The spin of six strongly repelling electrons on a ring of 7 sites with bonds to first and second neighbours

The seven sites have one orbital each, and the 14 bonds are 1–2–…–7, 1–3, 1–6, 1–7, 2–4, 2–7, 3–5, 4–6 and 5–7. The Hamiltonian is H = −t Σ hᵢⱼ + U Σ nᵢ↑nᵢ↓, where hᵢⱼ = Σσ (c†ᵢσ cⱼσ + h.c.) hops along a bond. Here t = 1, so energies are in units of t.

This finite Hubbard model holds six electrons, and E(S) is its lowest energy with total spin S. Which spin does the ground state have at large U, and from which U on can that be proved?

Each U that suffices for the proof is rounded up, as are bounds marked ≤. Ratios come from the printed numbers.

The one-electron levels are −4, −0.80194 (twice), 0.55496 (twice) and 2.24698 (twice). The fully polarized state fills the lowest six, for an energy of −2.2470 at any U. There is one hole, and the product of the matrix elements −t is negative around the loop through sites 1, 2 and 3, so Nagaoka's sign condition fails. Let T be the hopping, P project on states with no doubly occupied site, and Q = 1 − P. At U = ∞ only PTP is left.

S | multiplets in P | in Q | lowest of T | lowest of PTP
0 | 35 | 455 | −11.2078 | −3.3209
1 | 63 | 525 | −9.8509 | −3.1121
2 | 35 | 105 | −8.4940 | −3.0000
3 | 7 | 0 | −2.2470 | −2.2470

The singlet wins at U = ∞, and since that state feels no repulsion, its energy E* ≈ −3.3209 is an upper bound at every U. For another spin, let γ be the height of PTP above E*, and κ the depth of T below E*, so that Q(H − E*)Q ≥ U − κ. With B = QTP, the Schur complement shows that this spin lies above E* once U > κ + ‖B(PTP − E*)⁻¹B†‖, and more crudely once U > κ + ‖B‖²/γ. For S = 1 the crude value is about 6.5300 + 23.92/0.2088. Keeping all of QHQ gives the exact U at which the spin passes E*. Each value is rounded up and verified (0.1 s in all), and covers every larger U. S = 3 has no states in Q, and stays above E*.

S | κ | γ | ‖B‖² | U that suffices: crude | with the resolvent | with all of QHQ
1 | 6.5300 | 0.2088 | 23.92 | 122 | 104 | 95.5
2 | 5.1731 | 0.3209 | 17.02 | 58.3 | 57.7 | 52.1

So the ground state is a singlet for every U ≥ 95.5. The crude test asks for 1.28 times that, and the resolvent for 1.09 times. The singlet's own energy is lower at finite U, and an upper bound found at one U holds for all smaller U. Using it in place of E* extends the proof a step at a time.

from U | E(0) ≤ | first other spin to reach it | proved down to U
95.5 | −3.5873 | 1 | 41.6
41.6 | −3.9245 | 1 | 23.9
23.9 | −4.3496 | 1 | 15.6
15.6 | −4.8481 | 1 | 10.9
10.9 | −5.4112 | 1 | 7.73
7.73 | −6.0786 | 1 | 5.42
5.42 | −6.8712 | 1 | 3.62
3.62 | −7.8137 | 1 | 2.15

Together these prove S = 0 for all U ≥ 2.15, where we stop. Uncertified values of E(S) − E*, for the spins that depend on U, are:

U | S = 0 | S = 1 | S = 2
2 | −5.719 | −4.601 | −3.872
5 | −3.739 | −2.914 | −2.462
10 | −2.246 | −1.650 | −1.281
20 | −1.216 | −0.753 | −0.505
50 | −0.504 | −0.187 | −0.013
100 | −0.255 | 0.009 | 0.153
200 | −0.128 | 0.109 | 0.237

Other electron numbers N < 7 go the same way.

N | E* | other S | κ | γ | ‖B‖² | U with the resolvent | with all of QHQ
2 | −6.7770 (S = 0) | 1 | −1.9751 | 1.9751 | 0.00 | 0 | 0
3 | −6.5416 (S = 1/2) | 3/2 | −0.9377 | 0.9377 | 0.00 | 0 | 0
4 | −6.1833 (S = 1) | 0 | 3.4206 | 0.2736 | 24.10 | 76 | 68.7
4 | the same | 2 | −1.1344 | 1.1344 | 0.00 | 0 | 0
5 | −5.0573 (S = 1/2) | 3/2 | 3.9916 | 0.0910 | 18.43 | 169 | 163
5 | the same | 5/2 | −0.5633 | 0.5633 | 0.00 | 0 | 0